Casimir inequalities for the spin-½ Heisenberg ladder with columnar dimerization

Each cell n ∈ ℤ has spins aₙ, bₙ, cₙ and dₙ of length ½ (ħ = 1), and

H = Σₙ [2 (aₙ·cₙ + bₙ·dₙ) + 3 (cₙ·aₙ₊₁ + dₙ·bₙ₊₁) + 4 (aₙ·bₙ + cₙ·dₙ)].

Bound the ground-state energy per cell, e, in exact rationals by adding angular momenta.

Bounds and percentage ranges are rounded outwards (lower ends down, upper ends up). The gap and percentages come from the printed bounds.

Averaged over n, let x = ⟨aₙ·cₙ + bₙ·dₙ⟩/2, y = ⟨cₙ·aₙ₊₁ + dₙ·bₙ₊₁⟩/2 and z = ⟨aₙ·bₙ + cₙ·dₙ⟩/2, so that e = 4x + 6y + 8z. A block here is two groups of spins, with one coupling inside each and one between them. The pairs in a group of total length A add up to [A(A + 1) − Σs(s + 1)]/2, and groups of lengths A ≥ B have a scalar product in [−B(A + 1), AB]. A block's lowest level, averaged over its images under the lattice's symmetries, is a linear inequality on the means, and a linear program combines these.

Single bonds give x ≥ −3/4, y ≥ −3/4 and z ≥ −3/4, so e ≥ −3 − 9/2 − 6 = −27/2 = −13.5.

Blocks of three spins:
- c₁·(a₁ + a₂) ≥ −½×(1 + 1), so x + y ≥ −1 (the last optimum had −3/2).
- a₁·(b₁ + c₁) ≥ −½×(1 + 1), so x + z ≥ −1 (was −3/2).
- c₁·(d₁ + a₂) ≥ −½×(1 + 1), so y + z ≥ −1 (was −3/2).
Then e = (x + y) + 3(x + z) + 5(y + z) ≥ −1 − 3 − 5 = −9. An optimal point is x = −1/2, y = −1/2, z = −1/2.

Blocks of four spins:
- c₁·(a₁ + d₁ + a₂) ≥ −½×(3/2 + 1), so x + y + z ≥ −5/4 (was −3/2).
Then e = 2(x + y + z) + 2(x + z) + 4(y + z) ≥ −5/2 − 2 − 4 = −17/2 = −8.5. An optimal point is x = −1/4, y = −1/4, z = −3/4. Such blocks of five or six gain nothing in x, y and z alone.

All two-group blocks of up to six among seven consecutive spins (ordered a₁, b₁, c₁, d₁, a₂, …), with 11 unknowns, stay at −17/2.

From above, take products of blocks in which two groups at full length are coupled to their least total spin. The projection theorem gives the moments, and a bond between blocks has their product. Periods of 1 and 2 cells were searched.
- Single spins, repeated every cell: point a₁, d₁ up and b₁, c₁ down. Then x = −1/4, y = −1/4 and z = −1/4, so e ≤ −9/2 = −4.5.
- Pairs, repeated every cell: couple a₁ with b₁ to a singlet, so that ⟨a₁·b₁⟩ = −3/4; likewise c₁ with d₁. Then x = 0, y = 0 and z = −3/4, so e ≤ −6.
- Up to five spins, repeated every cell: couple c₁ + b₂ (spin 1) with d₁ + a₂ (spin 1) to a singlet, so that, for example, ⟨c₁·d₁⟩ = −1/2. Then x = 0, y = −1/2 and z = −1/2, so e ≤ −7.

Numerically, weighted clusters of 13 spins certify e ≥ −7.460 (0.6 s for the best cluster tried), and a matrix-product state of bond dimension 32 certifies e ≤ −7.448 (0.5 s). The gap between the rational bounds −17/2 and −7 is 1.50, about 20% of |e| ≈ 7.448. By the numerical bounds, the rational lower bound's own error is 69 to 71% of that gap.

The matrix-product state has x = −0.1852, y = −0.3517 and z = −0.5747 (uncertified). Its excess over −17/2 is the sum of each inequality's slack times its multiplier:

inequality | slack | multiplier | product
x + y + z ≥ −5/4 | 0.1384 | 2 | 0.2768
x + z ≥ −1 | 0.2401 | 2 | 0.4802
y + z ≥ −1 | 0.0736 | 4 | 0.2944

These products, from the rounded means, add up to 1.0514.

With coupling J on the z bonds, e = 4x + 6y + 2Jz. The inequalities above give:

J | optimal x, y, z | e ≥
0 to 3 | −1/4, −3/4, −1/4 | −11/2 − (1/2)J
3 to 12 | −1/4, −1/4, −3/4 | −5/2 − (3/2)J